Frustrating spins 1 on a triangulated polyhedron with 7 vertices

All 7 sites have spin s = 1. H = Σ J Sᵢ·Sⱼ over 15 bonds:
J = 2 on 1–7, 2–3, 2–6, 2–7, 3–4, 4–6, 4–7, 5–7
J = 1 on 1–6, 5–6
J = x on 1–2, 3–6, 3–7, 4–5, 6–7
As x rises from 0, bound the first point x* at which the ground state's total spin changes.

Bounds are rounded outwards (lower ones down, upper ones up), and the intercepts and slopes of the states' lines are rounded up. Percentages come from the printed bounds.

Write H = A + xB. For x ≤ 0, Lieb–Mattis applies to the sublattices {1,2,4,5} and {3,6,7}, of spins 4×1 = 4 and 3×1 = 3, so S = 1. Let E be the lowest energy with S = 1, and F that of the other 7 sectors. Certified diagonalization (<0.1 s) gives, at x = 0:
S | multiplets | energy ≥ | slope ⟨B⟩ ≤
0 | 36 | −20.209 | 3.895
1 | 91 | −22.971 | 4.765
2 | 105 | −20.691 | 4.372
3 | 84 | −16.834 | 4.142
4 | 49 | −11.143 | 4.142
The 3 sectors left out have energy ≥ −3.486.

Split B into solvable pieces, with S(…) summing spins:
  0.5 S(3,6,7)² ≥ 0
  S₁·S₂ ≥ −1×(1 + 1) = −2; likewise S₄·S₅
Subtract the squares' s(s+1) terms, 1.5×2 = 3. So B ≥ −2×2 − 3 = −7. By Weyl, F ≥ −20.691 − 7x while E's state at x = 0 gives E ≤ −22.97 + 4.765x, so x* ≥ 2.279/11.765 ≥ 0.193.

E and F are concave, so they lie above their chords and below their states' lines ⟨A⟩ + x⟨B⟩. The spin holds while one of E's lines is under F's chords, and has changed once one of F's lines is under E's chords. A coarse scan first finds the spin changed at x = 3, so start there.
x = 3: E ≥ −22.441 with line −7.589 − 4.95x, and F ≥ −23.01 (S = 0) with line −4.559 − 6.149x.
  −22.97 + 4.765x minus F's chord is −2.279 at 0 and 14.335 at 3, so x* ≥ 3×2.279/16.614 ≥ 0.41.
  −4.559 − 6.149x minus E's chord is 18.412 at 0 and −0.565 at 3, so x* ≤ 3×18.412/18.977 ≤ 2.92.
x = 2: E ≥ −17.987 with line −11.024 − 3.48x, and F ≥ −17.504 (S = 0) with line −8.822 − 4.34x.
  −22.97 + 4.765x minus F's chord is −2.279 at 0 and 4.064 at 2, so x* ≥ 2×2.279/6.343 ≥ 0.71.
  −4.559 − 6.149x minus E's chord is 1.13 at 2 and −0.565 at 3, so x* ≤ 2 + 1×1.13/1.695 ≤ 2.67.
x = 1: E ≥ −18.478 with line −22.374 + 3.897x, and F ≥ −16.887 (S = 2) with line −19.785 + 2.899x.
  [0, 1] is safe: at worst, at 1, −18.477 < −16.887.
  −22.374 + 3.897x minus F's chord is −1.59 at 1 and 2.924 at 2, so x* ≥ 1 + 1×1.59/4.514 ≥ 1.35.
x = 1.5: E ≥ −17.135 with line −18.241 + 0.738x, and F ≥ −15.979 (S = 0) with line −13.885 − 1.395x.
  [1, 1.5] is safe: at worst, where two of E's lines meet at 4.133/3.159, −17.275 < −16.328.
  [1.5, 2] is safe: at worst, where two of E's lines meet at 7.217/4.218, −16.978 < −16.623.
  −11.024 − 3.48x minus F's chord is −0.48 at 2 and 1.546 at 3, so x* ≥ 2 + 1×0.48/2.026 ≥ 2.23.
x = 2.5: E ≥ −20.0527 with line −8.6656 − 4.5547x, and F ≥ −20.0461 (S = 0) with line −5.9639 − 5.6328x.
  [2, 2.5] is safe: at worst, at 2.5, −20.052 < −20.047.
  −8.6656 − 4.5547x minus F's chord is −0.00625 at 2.5 and 0.6803 at 3, so x* ≥ 2.5 + 0.5×0.00625/0.68655 ≥ 2.5045.
  −5.9639 − 5.6328x minus E's chord is 0.0068 at 2.5 and −0.4213 at 3, so x* ≤ 2.5 + 0.5×0.0068/0.4281 ≤ 2.5080.

So 2.5045 ≤ x* ≤ 2.5080. The width is 0.14% of the lower end, and Weyl's bound reached 7.7% of that end. To first order in x, S = 0 would cross at (−20.209 + 22.971)/(4.765 − 3.895) ≈ 3.17. Classical spins start to cant near 1.06. Further diagonalization finds a ground state with S = 0 at x = 2.52, 3, 5 and 10.